Handy–Bessis bounds for the well x¹⁰ − 4x⁶ + 10x⁴ + 4x²

A particle on the whole line has H = ½p² + V, with V = x¹⁰ − 4x⁶ + 10x⁴ + 4x² and ħ = m = 1. Bound the lowest level, E₀.

Bounds, including derived ones, are rounded outwards (lower ones down, upper ones up). Widths come from the printed numbers.

The lowest state has no node, so μₜ = ∫xᵗψ dx are the moments of a positive measure. For a test function h, (H − E)h = R with
  R = −0.5h″ + (x¹⁰ − 4x⁶ + 10x⁴ + 4x² − E)h.
At E = E₀, ∫Rψ dx = 0. Taking h = xᵗ for even t gives
  μₜ₊₁₀ − 4μₜ₊₆ + 10μₜ₊₄ + 4μₜ₊₂ − Eμₜ − 0.5t(t − 1)μₜ₋₂ = 0
With μ₀ = 1, in terms of E, μ₂, μ₄, μ₆ and μ₈,
  μ₁₀ = E − 4μ₂ − 10μ₄ + 4μ₆
  μ₁₂ = 1 + Eμ₂ − 4μ₄ − 10μ₆ + 4μ₈
  μ₁₄ = 4E − 10μ₂ − 40μ₄ + Eμ₄ + 12μ₆ − 10μ₈
  μ₁₆ = 4 − 10E + 40μ₂ + 4Eμ₂ + 99μ₄ − 80μ₆ + Eμ₆ + 12μ₈
  μ₁₈ = −10 + 12E − 24μ₂ − 10Eμ₂ − 80μ₄ + 4Eμ₄ + 160μ₆ − 80μ₈ + Eμ₈

Their Hankel matrix must be positive. For instance,
  μ₆μ₁₀ − μ₈² = Eμ₆ − 4μ₂μ₆ − 10μ₄μ₆ + 4μ₆² − μ₈² ≥ 0
  μ₈μ₁₂ − μ₁₀² = −E² + 8Eμ₂ + 20Eμ₄ − 8Eμ₆ + μ₈ − 16μ₂² − 80μ₂μ₄ + 32μ₂μ₆ + Eμ₂μ₈ − 100μ₄² + 80μ₄μ₆ − 4μ₄μ₈ − 16μ₆² − 10μ₆μ₈ + 4μ₈² ≥ 0
Where that fails, some h has R > 0, which the integral above forbids at E₀. At E = 1.2,
  h = x⁴ − 2x² + 1.5
  h″ = 12x² − 4
  R = x¹⁴ − 2x¹² − 2.5x¹⁰ + 18x⁸ − 22x⁶ + 5.8x⁴ + 2.4x² + 0.2
R is positive, with minimum 0.20 at x = 0. As h > 0 too, the local energy E + R/h exceeds E, and E₀ > 1.2 (Barta).
At E = 2,
  h = x⁶ − 3.6x⁴ + 5.1x² − 2.57
  h″ = 30x⁴ − 43.2x² + 10.2
  R = x¹⁶ − 3.6x¹⁴ + 1.1x¹² + 21.83x¹⁰ − 52.4x⁸ + 44.88x⁶ − 13.1x⁴ + 1.12x² + 0.04
R is positive, with minimum 0.018 at x ≈ ±0.483. Here h changes sign at x ≈ ±1.04. Kept only where h < 0, so that hR < 0, the test function is a trial state of energy below E, so E₀ < 2.
The table has the best bounds found as more moments are used, each with an exactly checked h. Diagonalization guides the search for E. The interval's width is relative to the first excitation energy, E₁ − E₀ ≈ 4.23.

moments up to | largest parity block | E₀ | width | seconds
x¹⁰ | 3 | ≥ −0.1 | — | 0.01
x¹² | 4 | ≥ −0.1 | — | 0.02
x¹⁴ | 4 | ≥ 1.42 | — | 0.02
x¹⁶ | 5 | [1.42, 1.99] | 0.13 | 0.02
x²⁰ | 6 | [1.823, 1.92] | 0.023 | 0.03
x²⁴ | 7 | [1.8565, 1.879] | 0.0053 | 0.03
x²⁸ | 8 | [1.86117, 1.8621] | 2.2×10⁻⁴ | 0.04
x³² | 9 | [1.86118, 1.86140] | 5.2×10⁻⁵ | 0.05
x⁴⁰ | 11 | [1.86133120, 1.8613325] | 3.1×10⁻⁷ | 0.1

Any positive factor may multiply both the measure and the test function, which changes the recursion. With moments up to x²⁰, and factors scaled to the diagonalized state's size:

factor | E₀ | width
exp(−x²) | [1.8576, 1.884] | 0.0062
exp(−2x²) | [1.8589, 1.8631] | 9.9×10⁻⁴
exp(−5x²) | [1.8600, 1.889] | 0.0069
exp(−1.3x⁴) | [1.817, 1.874] | 0.013
exp(−3x⁴) | ≤ 1.908 | —
exp(−8x⁴) | ≤ 2.17 | —

With the factor exp(−2x²),
  R = −0.5h″ + 4xh′ + (x¹⁰ − 4x⁶ + 10x⁴ − 4x² + 2 − E)h
  μₜ₊₁₀ − 4μₜ₊₆ + 10μₜ₊₄ − 4μₜ₊₂ + [2(2t + 1) − E]μₜ − 0.5t(t − 1)μₜ₋₂ = 0
At E = 1.856,
  h = x⁶ − 3.3x⁴ + 0.99x² + 6.95
  h′ = 6x⁵ − 13.2x³ + 1.98x
  h″ = 30x⁴ − 39.6x² + 1.98
  R = x¹⁶ − 3.3x¹⁴ − 3.01x¹² + 30.15x¹⁰ − 40.96x⁸ + 19.444x⁶ − 2.7352x⁴ + 0.06256x² + 0.0108
R is positive, with minimum 0.0048 at x ≈ ±0.350. Also h > 0, so E₀ > 1.856.
At E = 1.92,
  h = x⁴ − 0.2x² − 2.2
  h′ = 4x³ − 0.4x
  h″ = 12x² − 0.4
  R = x¹⁴ − 0.2x¹² − 6.2x¹⁰ + 10.8x⁸ + 2.8x⁶ − 5.12x⁴ + 1.184x² + 0.024
R is positive, with minimum 0.024 at x = 0. Here h changes sign at x ≈ ±1.26, so E₀ < 1.92.

moments up to | E₀ with this factor | width | seconds
x¹⁰ | ≥ 1.55 | — | 0.02
x¹² | [1.64, 2.5] | 0.20 | 0.02
x¹⁴ | [1.64, 1.903] | 0.062 | 0.03
x¹⁶ | [1.8573, 1.903] | 0.011 | 0.03
x²⁰ | [1.8589, 1.8631] | 9.9×10⁻⁴ | 0.03
x²⁴ | [1.86104, 1.86142] | 9.0×10⁻⁵ | 0.05
x²⁸ | [1.861321, 1.861342] | 5.0×10⁻⁶ | 0.06
x³² | [1.8613303, 1.8613366] | 1.5×10⁻⁶ | 0.06
x⁴⁰ | [1.86133165, 1.86133181] | 3.8×10⁻⁸ | 0.1

Perturbation theory about the oscillator 8x², whose lowest state is exp(−2x²), multiplies that state by 1 + h₁ + h₂ + …, with
  h₁ = (58785x² − 249300x⁴ + 61760x⁶ − 17280x⁸ − 12288x¹⁰)/491520
Its partial sums, of the terms as rounded, compare with the best bounds on E₀ as follows.

order | energy term | sum | (sum − nearer bound)/(E₁ − E₀)
0 and 1 | 61617/32768 ≈ 1.8804 | 1.8804 | 0.0045
2 | ≈ −0.0470 | 1.8334 | −0.0066
3 | ≈ 0.2296 | 2.0630 | 0.048
4 | ≈ −6.1965 | −4.1335 | −1.4
5 | ≈ 527.1213 | 522.9878 | 120

Let E* be the lowest level for odd states. With test functions x exp(−2x²) h,
  R = −0.5h″ + (4x − x⁻¹)h′ + (x¹⁰ − 4x⁶ + 10x⁴ − 4x² + 6 − E)h
  μₜ₊₁₀ − 4μₜ₊₆ + 10μₜ₊₄ − 4μₜ₊₂ + [2(2t + 3) − E]μₜ − 0.5t(t + 1)μₜ₋₂ = 0
  μ₁₀ = −6 + E + 4μ₂ − 10μ₄ + 4μ₆
  μ₁₂ = 3 − 14μ₂ + Eμ₂ + 4μ₄ − 10μ₆ + 4μ₈
  μ₁₄ = −24 + 4E + 26μ₂ − 62μ₄ + Eμ₄ + 20μ₆ − 10μ₈
At E = 6.05,
  h = x⁶ − 3x⁴ − 0.3x² + 8
  h′ = 6x⁵ − 12x³ − 0.6x
  h″ = 30x⁴ − 36x² − 0.6
  R = x¹⁶ − 3x¹⁴ − 4.3x¹² + 30x¹⁰ − 32.8x⁸ + 0.95x⁶ + 12.35x⁴ − 4.385x² + 0.5
R is positive, with minimum 0.081 at x ≈ ±0.459. Also h > 0, so E* > 6.05.
At E = 6.4,
  h = x⁴ + 0.4x² − 4
  h′ = 4x³ + 0.8x
  h″ = 12x² + 0.8
  R = x¹⁴ + 0.4x¹² − 8x¹⁰ + 8.4x⁸ + 16x⁶ − 26x⁴ + 9.04x² + 0.4
R is positive, with minimum 0.27 at x ≈ ±0.856. Here h changes sign at x ≈ ±1.35, so E* < 6.4.
Moments up to x⁴⁰ put E* in [6.09533369, 6.0953347], and E* − E₀ in [4.23400188, 4.23400305].